Cutting an 11-site piece of the triangular lattice into fragments: lower bounds in the attractive Hubbard model

The sites, with one orbital each, lie on a triangular grid:

   1
 2   3   4   5   6
   7   8       9
    10  11

The 17 nearest-neighbour bonds are 1–2–3–4–5–6, 7–8, 10–11, 1–3, 2–7, 3–7, 3–8, 4–8, 5–9, 6–9, 7–10, 8–10 and 8–11. The Hamiltonian is H = −t Σ hᵢⱼ + Σ εᵢnᵢ + U Σ nᵢ↑nᵢ↓, where hᵢⱼ = Σσ (c†ᵢσ cⱼσ + h.c.) hops along a bond. Here t = 1 and U = −6, so energies are in units of t. The site energy εᵢ is −3 on sites 3 and 8, and 0 elsewhere.

We bound E₀, the lowest energy of this finite lattice model with 10 electrons, using interacting pieces of at most six sites.

Bounds are rounded outwards (lower ones down, upper ones up). Gaps and percentages come from the printed numbers.

From above, the best determinant found gives −45.342 and a Lanczos vector of spin 0 over 213,444 determinants gives E₀ ≤ −46.219, with a hopping energy of −7.62. For a lower bound, put xᵢ = nᵢ − 1 and qᵢ = xᵢ²/2. Since Σxᵢ = −1, the on-site terms equal −6Σqᵢ − 3x₃ − 3x₈ − 3, and any multiple μ(Σxᵢ + 1) can be subtracted. If H is cut into pieces, E₀ is at least the sum of their lowest eigenvalues, each taken over all electron numbers N and spins S (Anderson's bound).

Start with the stars (a site and its neighbours). A piece that lies inside a larger one is dropped. Each term is shared equally among those of the five pieces that contain it. Here μ = 0, which leaves a constant of −3. Like pieces share a row.

piece | how many | N, S | energy ≥
−(h₁₂ + h₁₃) − (1/2)(h₂₃ + h₂₇) − (1/3)(h₃₄ + h₃₇ + h₄₈ + h₇₈) − (1/4)h₃₈ − 6q₁ − 3q₂ − (3/2)(q₃ + q₄ + q₈) − 2q₇ − (3/4)(x₃ + x₈) | 2 | 6, 0 | −10.665
−(1/2)(h₂₃ + h₂₇ + h₇,₁₀ + h₈,₁₀) − (1/3)(h₃₇ + h₇₈) − (1/4)h₃₈ − 3(q₂ + q₁₀) − (3/2)(q₃ + q₈) − 2q₇ − (3/4)(x₃ + x₈) | 1 | 6, 0 | −7.780
−(1/3)(h₃₄ + h₄₈) − (1/4)h₃₈ − (1/2)h₄₅ − (3/2)(q₃ + q₄ + q₈) − 3q₅ − (3/4)(x₃ + x₈) | 1 | 6, 0 | −5.731
−(1/2)h₄₅ − (h₅₆ + h₅₉ + h₆₉) − (3/2)q₄ − 3q₅ − 6(q₆ + q₉) | 1 | 4, 0 | −10.112

So E₀ ≥ −3 − 2×10.665 − 7.780 − 5.731 − 10.112 = −47.953. The pieces' ground states disagree: ⟨h₄₅⟩ is 0.63 in {4, 5, 6, 9} but 1.25 in {3, 4, 5, 8} (the symmetry-averaged trial state has 0.36), and ⟨q₅⟩ is 0.385 in {4, 5, 6, 9} but 0.440 in {3, 4, 5, 8} (the trial state has 0.417). Moving a little of a term to the piece where it contributes the higher energy raises the sum.

The next table tunes the shares, then adds a free-electron piece that spans the whole graph (its minimum is −Σ|one-electron levels|), and then lets overlapping pieces trade terms Sᵢ·Sⱼ, xᵢxⱼ and longer hops that cancel in the sum. Each entry has its own tuned μ.

pieces | how many | sites in each | equal | tuned | free piece | trades | gap/hopping energy | seconds
bonds | 17 | 2 | −58.632 | −56.765 | −50.398 | −50.398 | 55% | 1.3
stars | 5 | 4–6 | −47.940 | −46.490 | −46.490 | −46.437 | 2.9% | 10
connected triples | 28 | 3 | −52.283 | −48.638 | −48.213 | −47.945 | 23% | 5.0
connected sets of four | 45 | 4 | −51.536 | −46.828 | −46.828 | −46.685 | 6.1% | 17

For the stars, the three steps remove 84%, 0% and 3% of the equal shares' gap.

Here is a whole certificate on the stars, with the shares from the column “tuned” rounded. Here μ = −0.01, which leaves a constant of −2.99. Copies are images under the symmetries of H. A piece's slack is its mean in the symmetry-averaged trial state less its bound.

piece | copies | N, S | energy ≥ | slack
−(h₁₂ + h₁₃) − 0.98h₂₃ − 0.59h₂₇ − 0.64h₃₄ − 0.78h₃₇ − 0.39h₃₈ − 0.09h₄₈ − 0.06h₇₈ − 6q₁ − 5.53q₂ − 6.2q₃ − 0.75q₄ − 0.26q₇ + 0.14q₈ + 0.01x₁ − 0.01x₂ − 2.64x₃ − 0.07(x₄ + x₇) − 0.1x₈ | 2 | 8, 0 | −13.118 | 0.054
−0.02(h₂₃ + h₃₈ + h₈,₁₀) − 0.41(h₂₇ + h₇,₁₀) − 0.16(h₃₇ + h₇₈) − 0.47(q₂ + q₁₀) + 0.06(q₃ + q₈) − 5.48q₇ + 0.02(x₂ + x₁₀) − 0.05(x₃ + x₈) + 0.15x₇ | 1 | 7, 1/2 | −3.680 | 0.103
−0.27(h₃₄ + h₄₈) − 0.2h₃₈ − 0.33h₄₅ − 4.65q₄ + 0.04q₅ − 0.2(x₃ + x₈) + 0.07(x₄ + x₅) | 1 | tie, 4 to 6 electrons | −2.976 | 0.055
−0.67h₄₅ − (h₅₆ + h₅₉ + h₆₉) + 0.15q₄ − 6.04q₅ − 6(q₆ + q₉) + 0.08x₄ − 0.06x₅ + 0.01(x₆ + x₉) | 1 | 4, 0 | −10.631 | 0.027

So E₀ ≥ −2.99 − 2×13.118 − 3.680 − 2.976 − 10.631 = −46.513. The slacks of all copies add up to 0.293, which is this certificate's gap up to rounding, and 37% of that lies in the piece on {1, 2, 3, 4, 7, 8} and its image. The best entry in the table of all the cuts gives −46.437 ≤ E₀ ≤ −46.219.